A Delsarte–Yudin test of the axes through a cyclic code of length 63 and dimension 13 over GF(2) as a ground state of 1/r² on ℝP⁶²

N = 4096 undirected axes in ℝ⁶³ act as classical particles. Two at an angle θ have the distance r = sin θ. The energy E sums 1/r² over all 8386560 pairs, and E₀ is its minimum. The candidate is the axes through the sequences of length 63 over GF(2) that obey the linear recurrence with characteristic polynomial z¹³ + z¹⁰ + z⁹ + z⁶ + z⁵ + 1, with each symbol replaced by ±1 and the whole vector normalized.

Bounds are rounded outwards (lower ones down, upper ones up). Unlike other decimals, differences from a bound (also as percentages) use its printed value, and shares of the slack are rounded so that they add up.

Words that differ in w places have the inner product 1 − (2/63)w. The code is linear, and listing it gives each word's partners as 588 at w = 24, 1176 at w = 27, 504 at w = 28, 1827 at w = 31, 1827 at w = 32, 504 at w = 35, 1176 at w = 36, 588 at w = 39, 1 at w = 63. Opposite points share an axis, so the counts at ± each inner product are added and halved.

With t = cos²θ, a pair has f(t) = 1/(1 − t). The zonal polynomials of ℝP⁶² are P₁ = (63t − 1)/62, P₂ = (4355t² − 390t + 3)/3968, P₃ = (109411t³ − 23115t² + 1005t − 5)/87296, … Decimals are calculated from unrounded values, and then rounded.
t | partners n | f | P₁ | P₂ | P₃
1/3969 | 1827 | 3969/3968 | −1/63 | 0.00073135 | −5.4393×10⁻⁵
1/81 | 504 | 81/80 | −1/279 | −59/203391 | 4.6854×10⁻⁵
1/49 | 1176 | 49/48 | 1/217 | −59/74431 | 101/1294139
25/441 | 588 | 441/416 | 9/217 | −7769/6028911 | −2.7250×10⁻⁵
So E/N = ½ Σ n f = 2080.7985. The candidate's structure factors S_k = 1 + Σ n P_k are S₁ = 0, S₂ = 0.50008, S₃ = 1.0000, so it's a 1-design. Any configuration's S_k are sums of squares, and for h = Σ c_k P_k,
2E/N = 4096c₀ − h(1) + Σ n (f − h) + Σ_(k≥1) c_k S_k.
A bound needs h ≤ f and c₁, c₂, … ≥ 0.

Interpolating f at its own 1/3969, 1/3969, 1/81, 1/81, 1/49, 1/49, 25/441, 25/441 gives Newton coefficients 3969/3968, 1.0005041, 1.0130104, 1.025673, 1.0470412, 1.0688546, 1.1330886, 1.2011829, and h = 1.0166667 + 1.0833324 P₁ + 1.1499308 P₂ + 1.2148951 P₃ + 1.2618383 P₄ + 1.2101974 P₅ + 0.8987674 P₆ + 0.35173496 P₇. It proves E₀/N ≥ 2078.039, and misses the candidate by (c₂S₂ + c₃S₃ + c₄S₄ + c₅S₅ + c₆S₆ + c₇S₇)/2 ≈ 2.76.

In an ideal 2-design, the 4095 partners would have Σt = 4033/63, Σt² = 2731/1365. Radau quadrature puts them at 0 and the root of 262145t − 8193, that is at 0, 0.0313, with weights 2046.73, 2048.27. Let h touch f nearby. The divided differences of f at 0, 1/20, 1/20 are
order 0: 1, 20/19, 20/19
order 1: 20/19, 400/361
order 2: 400/361
Newton's products expand as
t = 1/63 + (62/63) P₁
t(t − 1/20) = −1/16380 + (1643/42210) P₁ + (3968/4355) P₂
So h = 100193/98553 + (548080/507927) P₁ + (317440/314431) P₂. The slack f − h = (400/361)t(t − 1/20)²/(1 − t) is nonnegative on [0, 1). Hence E₀/N ≥ (4096c₀ − h(1))/2 = (4096 × 100193/98553 − 59/19)/2, and
2080.527 ≤ E₀/N ≤ 2080.799.

These bounds differ by 0.272, which is 33% of the 0.827 saved over random positions. Of the slack, 0.3% comes from t = 1/3969, 1.8% from t = 1/81, 4.4% from t = 1/49, 0.3% from t = 25/441 and 93.2% from S₂.

Lower degrees give 2080.01 (degree 1, contacts at 0.016).